Gap of a valence-bond solid of spins 2, 3/2 and 5/2

An infinite chain repeats the sites A, B, C, of spins 2, 3/2, 5/2. H = Σhᵢ has P(7/2) on AB, P(3) + 2P(4) on BC and P(5/2) + P(7/2) + P(9/2) on CA, where P(J) projects two neighbours on total spin J. Bound the bulk gap Δ.

All bounds are rounded outwards (lower ones down, upper ones up). The percentage width comes from the printed bounds, as does the percentage after “at least”, which is rounded down.

The ground state Ω has n = 1, 2, 3 spin-½ singlets on AB, BC, CA, which caps J at 5/2, 2, 3/2, and is unique by the AKLT argument. With x = Sᵢ·Sᵢ₊₁:
AB: J = 1/2, 3/2, 5/2, 7/2 has x = −9/2, −3, −1/2, 3, so h = (2x + 9)(x + 3)(2x + 1)/630
BC: J = 1, 2, 3, 4 has x = −21/4, −13/4, −1/4, 15/4, so h = −(4x + 21)(4x + 13)(44x − 325)/80640
CA: J = 1/2, 3/2, 5/2, 7/2, 9/2 has x = −7, −11/2, −3, 1/2, 5, so h = (x + 7)(2x + 11)(6x² − 41x + 75)/5040

Upper bounds. The single mode ΣuᵢSᵢᶻΩ is orthogonal to Ω. Sᵢᶻ raises a bond's total spin J by at most 1, so the bond costs K|uᵢ − uᵢ₊₁|², with K the product of the top J's probability, the mean squared matrix element and the first penalty. Correlations are ⟨SᵢᶻSⱼᶻ⟩ = (Sᵢ+1)(Sⱼ+1)/3 times −n/(n+2) for each bond between.
bond | J: probability | squared element | K | −n/(n+2)
AB | 1/2: 1/4, 3/2: 2/5, 5/2: 7/20 | 5/2 → 7/2: 8/21 | 2/15 | −1/3
BC | 1: 9/16, 2: 7/16 | 2 → 3: 32/45 | 14/45 | −1/2
CA | 1/2: 8/15, 3/2: 7/15 | 3/2 → 5/2: 6/5 | 14/25 | −3/5
For uᵢ = (−1)ⁱ a cell has energy 904/225 and squared norm 200/9, so Δ ≤ 113/625. Multiplying uᵢ by 2, 3, 1 on A, B, C changes these to 3004/225 and 689/9, so Δ ≤ 0.175. Optimizing a plane wave that alters Ω's matrix-product tensors on 1, 2, 3 sites (17, 72, 372 parameters, 0.5 s) gives Δ ≤ 0.175, 0.1451, 0.1428 at a phase per cell of π. On 2 sites, waves with Sᶻ = 0, 1, 2 give 0.1451, 0.1451, 0.394.

On three sites the penalized spins of the two bonds overlap by 6j symbols. The lowest sectors of h₁ + h₂ with several states in which both bonds can be penalized:
sites | total spin | bond spins | overlaps | least nonzero level
ABC | 1 | 7/2 × 3 | [[1/√105]] | 105E² − 210E + 104 = 0, E = 0.9024
ABC | 2 | 7/2 × 3,4 | [[3√42/70,√10/70]] | 2450E³ − 9800E² + 12051E − 4512 = 0, E = 0.7207
ABC | 3 | 7/2 × 3,4 | [[3√35/35,1/7]] | 245E³ − 980E² + 1152E − 354 = 0, E = 0.4793
ABC | 4 | 7/2 × 3,4 | [[√231/21,√5/7]] | 147E³ − 588E² + 628E − 110 = 0, E = 0.2168
BCA | 1 | 3 × 5/2 | [[√3/5]] | 25E² − 50E + 22 = 0, E = (5 − √3)/5
BCA | 2 | 3,4 × 5/2,7/2 | [[13√14/70,3√42/70], [3√30/70,√10/70]] | 875E⁴ − 4375E³ + 7285E² − 4455E + 672 = 0, E = 0.2200
BCA | 3 | 3,4 × 5/2,7/2,9/2 | [[11√42/140,13√105/210,√210/84], [3√30/28,5√3/42,√6/84]] | (E − 1)(1225E³ − 6125E² + 9228E − 4134) = 0, E = 0.8262
BCA | 4 | 3,4 × 5/2,7/2,9/2 | [[−√210/28,19√21/126,√330/36], [5√22/28,√55/14,1/√56]] | 1
CAB | 1 | 5/2 × 7/2 | [[1/√35]] | 35E² − 70E + 34 = 0, E = (35 − √35)/35
CAB | 2 | 5/2,7/2 × 7/2 | [[9√3/35], [4/35]] | (E − 1)(175E² − 350E + 138) = 0, E = (35 − √259)/35
CAB | 3 | 5/2,7/2,9/2 × 7/2 | [[9√30/70], [4√3/21], [√6/42]] | (E − 1)²(245E² − 490E + 96) = 0, E = (35 − √745)/35
CAB | 4 | 5/2,7/2,9/2 × 7/2 | [[√110/14], [4√11/21], [√70/42]] | 1
CAB | 5 | 7/2,9/2 × 7/2 | [[4√21/21], [√105/21]] | 1
Over all sectors, listed or not, the nonzero levels are at least 0.2167 on ABC; 0.2199 on BCA; 0.2201 on CAB. As H² ≥ Σ(hᵢ + hᵢ₊₁)² − Σhᵢ², and h² is at most its largest weight times h, H² ≥ γH holds with γ, set by BC, equal to 0.2167 + 0.2199 − 2, which is not positive.

Lower bounds. Let εₘ be the least nonzero level of m consecutive terms with open ends. Terms more than 1 apart commute, so their products are ≥ 0, and ‖h‖ ≤ 2. Squaring the block and adding its translates, as Knabe did, then gives Δ ≥ (mεₘ − 2)/(m − 1), which no length below makes positive. More flexibly, a semidefinite program makes Σᵢⱼhᵢhⱼ/(m − |i − j|) − γΣhᵢ/m + Y⊗1 − 1⊗Y ≥ 0 on the block, where Y acts on the excited states of m − 1 terms, within each total spin. Over all translates Y cancels and only distant products are missing, so H² ≥ γH and Δ ≥ γ.
m | largest matrix | εₘ ≥ | its total spin and sites | unknowns in Y | γ | seconds
2 | 4 | 0.2167 | 4, ABC | 6 | fails (≈ −0.58) | 0.05
3 | 17 | 0.1932 | 3/2, BCAB | 87 | 0.0314 | 0.2
4 | 72 | 0.1682 | 7/2, ABCAB | 1456 | 0.1351 | 2
5 | 262 | 0.1729 | 1, ABCABC | – | not run | 0.6

What mattered at m = 4. Each version of that inequality is limited by a worst block state (uncertified), whose products at distance 0, 1, … add up to about the best γ, in units of its energy. With Y = 0 it has 14, 34, 36, 16% of its energy on successive terms, whereas Y forces equal shares, on average over where the block starts.
version | % of its energy in the leading parts of h | products by distance | γ
Y = 0 | CA(5/2): 34, BC(3): 32, AB(7/2): 30, CA(7/2): 3, the rest: 1 | 1.013, −1.217, 0.154, 0.002 | none
no products beyond distance 1 | BC(3): 32, AB(7/2): 32, CA(5/2): 31, CA(7/2): 3, the rest: 2 | 1.022, −1.160 | none
full | CA(5/2): 35, BC(3): 33, AB(7/2): 29, CA(7/2): 2, the rest: 1 | 1.011, −1.014, 0.134, 0.004 | 0.1351

So 0.1351 ≤ Δ ≤ 0.1428, a width of 5.4% of the upper bound. The bound from the best explicit u above is too high by at least 22%.